8 bosons with inverse-square, Coulomb and linear forces in 3D

In the 3D continuum (ħ = 1), 8 bosons have H = Σ pᵢ²/2 + Σ (1/(2rᵢⱼ²) − 1/rᵢⱼ + rᵢⱼ/2), with 28 pairs. Bound the lowest energy E at zero total momentum.

Final and intermediate bounds are rounded outwards (lower ones down, upper ones up), with their coefficients rounded in the safe direction. Gaps come from the printed numbers.

1. Hall and Post's identity. At zero total momentum Σ pᵢ² = Σ (pᵢ − pⱼ)²/8, so H is 1/4 of a sum over pairs of h = −∇² + 2/r² − 4/r + 2r.

2. A Coulomb envelope. Positive powers of r are convex in 1/r, so they lie above their tangents, and −∇² − g/r ≥ −g²/(2ℓ + 2)² at angular momentum ℓ. The term 2/r² acts as ℓ = 1.
Touching at r = 1.2, h ≥ −∇² + 2/r² + 4.8 − 6.88/r ≥ 4.8 − 6.88²/16 ≥ 1.841.
So E ≥ 7·1.841 ≥ 12.88.

3. Local energies. If φu > 0 and Q = r(h − ε)(φu)/φ ≥ 0, then h ≥ ε at that angular momentum, by Barta's inequality. The polynomial u is the series solution of Q = 0, cut off and rounded down.
ε = 2.07, φ = r·exp(−2.2r): Q = −ru″ − (4 − 4.4r)u′ + (4.8 − 6.91r + 2r²)u.
Then u = 1 + 1.2r gives Q ≥ 4.13r − 6.292r² + 2.4r³ ≥ 0, as 6.292² ≤ 4·4.13·2.4.
ε = 2.18, φ = r·exp(−2.6r): Q = −ru″ − (4 − 5.2r)u′ + (6.4 − 8.94r + 2r²)u.
Then u = 1 + 1.6r + 0.96r² gives Q ≥ 0.02r + 3.82r² − 5.39r³ + 1.92r⁴ ≥ 0, as 5.39² ≤ 4·3.82·1.92.
ε = 2.25, φ = r·exp(−2.9r): Q = −ru″ − (4 − 5.8r)u′ + (7.6 − 10.66r + 2r²)u.
Then u = 1 + 1.9r + 1.48r² + 0.564r³ gives Q ≥ 0.01r² + 2.123r³ − 3.053r⁴ + 1.128r⁵ ≥ 0, as 3.053² ≤ 4·2.123·1.128.
ε = 2.28, φ = r·exp(−3.2r): Q = −ru″ − (4 − 6.4r)u′ + (8.8 − 12.52r + 2r²)u.
Then u = 1 + 2.2r + 2.092r² + 1.091r³ + 0.3127r⁴ gives Q ≥ 0.0052r² + 0.00056r³ + 1.2815r⁴ − 1.7331r⁵ + 0.6254r⁶ ≥ 0, as 1.7331² ≤ 4·1.2815·0.6254.
The first polynomial gives E ≥ 7·2.07 = 14.49, and the last E ≥ 7·2.28 = 15.96.

4. A trial state. With all 8 in exp(−r²/2), the relative motion has the oscillator energy 21/2, half of it kinetic, and Σ⟨1/rᵢⱼ²⟩ = 28, Σ⟨1/rᵢⱼ⟩ = 28·√(2/π) ≥ 22.340 and Σ⟨rᵢⱼ⟩ = 28·2√(2/π) ≤ 44.682.

5. The upper bound. Stretching that state by t gives ⟨H⟩ ≤ 77/(4t²) − 22.34/t + 22.341t. At t = 0.93, E ≤ 19.02.

Result: 15.96 ≤ E ≤ 19.02. Relative to the trial state's kinetic energy, (21/4)/0.93² ≈ 6.07, the gaps are 101% (Coulomb envelope), 74.6% (first polynomial) and 50.4% (last polynomial). The pair's numerical solution, which guided each ε, would give 16.34 (uncertified).

Second case. 8 bosons have H = Σ pᵢ²/2 + Σ (1/(2rᵢⱼ²) − 4/rᵢⱼ + rᵢⱼ), with 28 pairs.

1. Hall and Post's identity. At zero total momentum Σ pᵢ² = Σ (pᵢ − pⱼ)²/8, so H is 1/4 of a sum over pairs of h = −∇² + 2/r² − 16/r + 4r.

2. A Coulomb envelope. The term 2/r² acts as ℓ = 1.
Touching at r = 0.5, h ≥ −∇² + 2/r² + 4 − 17/r ≥ 4 − 17²/16 ≥ −14.063.
So E ≥ 7(−14.063) ≥ −98.45.

3. Local energies.
ε = −13.73, φ = r·exp(−4.8r): Q = −ru″ − (4 − 9.6r)u′ + (3.2 − 9.31r + 4r²)u.
Then u = 1 + 0.8r gives Q ≥ 0.93r − 3.45r² + 3.2r³ ≥ 0, as 3.45² ≤ 4·0.93·3.2.
ε = −13.66, φ = r·exp(−5.3r): Q = −ru″ − (4 − 10.6r)u′ + (5.2 − 14.43r + 4r²)u.
Then u = 1 + 1.3r + 0.61r² gives Q ≥ 0.01r + 1.34r² − 3.61r³ + 2.44r⁴ ≥ 0, as 3.61² ≤ 4·1.34·2.44.
The first polynomial gives E ≥ 7(−13.73) = −96.11, and the last E ≥ 7(−13.66) = −95.62.

4. A trial state. As in the last case.

5. The upper bound. Stretching that state by t gives ⟨H⟩ ≤ 77/(4t²) − 89.36/t + 44.682t. At t = 0.4, E ≤ −85.21.

Result: −95.62 ≤ E ≤ −85.21. Relative to the trial state's kinetic energy, (21/4)/0.4² ≈ 32.8, the gaps are 40.4% (Coulomb envelope), 33.2% (first polynomial) and 31.7% (last polynomial). The pair's numerical solution would give −95.19 (uncertified).

Third case. 8 bosons have H = Σ pᵢ²/2 + Σ (1/(2rᵢⱼ²) − 2/rᵢⱼ + 4rᵢⱼ), with 28 pairs.

1. Hall and Post's identity. At zero total momentum Σ pᵢ² = Σ (pᵢ − pⱼ)²/8, so H is 1/4 of a sum over pairs of h = −∇² + 2/r² − 8/r + 16r.

2. A Coulomb envelope. The term 2/r² acts as ℓ = 1.
Touching at r = 0.6, h ≥ −∇² + 2/r² + 19.2 − 13.76/r ≥ 19.2 − 13.76²/16 ≥ 7.366.
So E ≥ 7·7.366 ≥ 51.56.

3. Local energies.
ε = 8.3, φ = r·exp(−4.3r): Q = −ru″ − (4 − 8.6r)u′ + (9.2 − 26.79r + 16r²)u.
Then u = 1 + 2.3r gives Q ≥ 14.15r − 45.62r² + 36.8r³ ≥ 0, as 45.62² ≤ 4·14.15·36.8.
ε = 8.7, φ = r·exp(−5.1r): Q = −ru″ − (4 − 10.2r)u′ + (12.4 − 34.71r + 16r²)u.
Then u = 1 + 3.1r + 3.5r² gives Q ≥ 0.35r + 23.1r² − 71.9r³ + 56r⁴ ≥ 0, as 71.9² ≤ 4·23.1·56.
ε = 9.0, φ = r·exp(−5.9r): Q = −ru″ − (4 − 11.8r)u′ + (15.6 − 43.81r + 16r²)u.
Then u = 1 + 3.9r + 6.3r² + 5.1r³ gives Q ≥ 0.05r + 0.301r² + 46.4r³ − 123r⁴ + 81.6r⁵ ≥ 0, as 123² ≤ 4·46.4·81.6.
ε = 9.15, φ = r·exp(−6.4r): Q = −ru″ − (4 − 12.8r)u′ + (17.6 − 50.11r + 16r²)u.
Then u = 1 + 4.4r + 8.36r² + 8.70r³ + 4.95r⁴ gives Q ≥ 0.05r + 0.068r² + 0.0804r³ + 38.36r⁴ − 108.9r⁵ + 79.2r⁶ ≥ 0, as 108.9² ≤ 4·38.36·79.2.
The first polynomial gives E ≥ 7·8.3 = 58.1, and the last E ≥ 7·9.15 = 64.05.

4. A trial state. As in the last case.

5. The upper bound. Stretching that state by t gives ⟨H⟩ ≤ 77/(4t²) − 44.68/t + 178.73t. At t = 0.46, E ≤ 76.06.

Result: 64.05 ≤ E ≤ 76.06. Relative to the trial state's kinetic energy, (21/4)/0.46² ≈ 24.8, the gaps are 98.8% (Coulomb envelope), 72.4% (first polynomial) and 48.4% (last polynomial). The pair's numerical solution would give 65.36 (uncertified).